56 particles with the Gaussian core exp(−4r²) in a periodic 2D cell

56 identical classical particles lie in a periodic cell of area 56, which is a square. They and their images interact by v(r) = exp(−4r²). Enclose e₀, the least value of the energy per particle e.

Bounds, including those on the frustration, are rounded outwards (lower ones down, upper ones up). Gaps come from the printed bounds.

The edges are 7.483, 7.483, and the wave exp(2πik·x) with indices (n₁ n₂) has k² = q/56, where q = n₁² + n₂². Take Ewald's split v = s + w with s = v and w = 0, as this Gaussian is narrow, and let a hat denote the Fourier transform. Then e = b + ½ Σ s(r) + ½ Σ m ŵ(k). The first sum is over a particle's partners and images, averaged over particles, and the second over k ≠ 0, with m = |Σ exp(2πik·x)|²/3136. The constant is b = [ŵ(0) − w(0)]/2 = 0. Both sums are nonnegative, so e₀ ≥ 0.

A Bravais lattice fits if its reciprocal basis has integer indices with determinant ±56. The best found are:
basis | q | first three r (partners) | ½ Σ s | e, at most
(8 0) (4 7) | 64, 65 | 1.069 (2), 1.077 (4), 1.856 (4) | 0.029606381 | 0.02960639
(3 7) (8 0) | 58, 64 | 1.018 (2), 1.069 (2), 1.15 (2) | 0.0312902 | 0.03130
(2 7) (8 0) | 53, 64 | 0.973 (2), 1.069 (2), 1.232 (2) | 0.03537 | 0.03537
(6 −4) (2 8) | 52, 68 | 0.964 (2), 1.102 (2), 1.195 (2) | 0.03546 | 0.03546
None of 304 numerical descents beats the first.

Following Delsarte and Yudin, move a function g(x) = Σ g_k cos(2πk·x)/56 from the first sum to the second. Both stay nonnegative if g lies below s summed over images and g_k ≥ −ŵ(k), and the bound rises by [g₀ − g(0)]/2. Linear programs find g, and Taylor bounds on boxes prove the inequality. Gaps are relative to the 0.0296 between b and the upper bound. The relaxed (dual) optimum can give an unused wave an impossible m ≤ −0.002, and the first with k² < 5.5 is named.
q up to | waves | lower bound | gap | violated | seconds
18 | 60 | 0.0039 | 87% | m(4 2) = −0.44 | 0.1
37 | 120 | 0.02272 | 23% | m(6 2) = −0.31 | 0.2
61 | 192 | 0.028900 | 2.4% | m(8 4) = −0.022 | 0.3
125 | 400 | 0.029391 | 0.73% | m(8 8) = −0.018 | 1.1
185 | 592 | 0.02960589 | 0.0017% | – | 1.4 (second of two passes)
So 0.02960589 ≤ e₀ ≤ 0.02960639. The smallest gaps also reflect the solver's tolerance, which tightens from row to row.

Some waves of the best certificate, with m averaged over those related by symmetry (uncertified; 0 means zero within the solvers' tolerance):
indices | number | q | k | g_k | m, relaxed | m, trial
(1 0) | 4 | 1 | 0.134 | 0.263 | 0 | 0
(1 1) | 4 | 2 | 0.189 | 0.248 | 0 | 0
(2 0) | 4 | 4 | 0.267 | 0.218 | 0 | 0
(6 3) | 8 | 45 | 0.896 | 0.00559 | 0 | 0
(7 0) | 4 | 49 | 0.935 | 0.00308 | 0 | 0
(5 5) | 4 | 50 | 0.945 | 0.0025 | 0 | 0
(7 1) | 8 | 50 | 0.945 | 0.0026 | 0 | 0
(6 4) | 8 | 52 | 0.964 | 0.0018 | 0 | 0
(7 2) | 8 | 53 | 0.973 | 0.0015 | 0 | 0
(7 3) | 8 | 58 | 1.018 | 0.00043 | 0 | 0
(6 5) | 8 | 61 | 1.044 | 2.1×10⁻⁹ | 0 | 0
(8 0) | 4 | 64 | 1.069 | 0 | 0.50 | 0.50
(7 4) | 8 | 65 | 1.077 | 0 | 0.50 | 0.50
(8 1) | 8 | 65 | 1.077 | 1.4×10⁻⁹ | 0 | 0
(8 2) | 8 | 68 | 1.102 | 2.9×10⁻⁹ | 0 | 0
(6 6) | 4 | 72 | 1.134 | 2.0×10⁻⁸ | 0 | 0
(8 3) | 8 | 73 | 1.142 | 0.00015 | 0 | 0
(7 5) | 8 | 74 | 1.150 | 0.00019 | 0 | 0
(8 4) | 8 | 80 | 1.195 | 0.00052 | 0 | 0
(9 0) | 4 | 81 | 1.203 | 0.00042 | 0 | 0

The infinite triangular crystal has e = 0.029596724. This cell provably frustrates it, by between 9.16×10⁻⁶ and 9.67×10⁻⁶ per particle.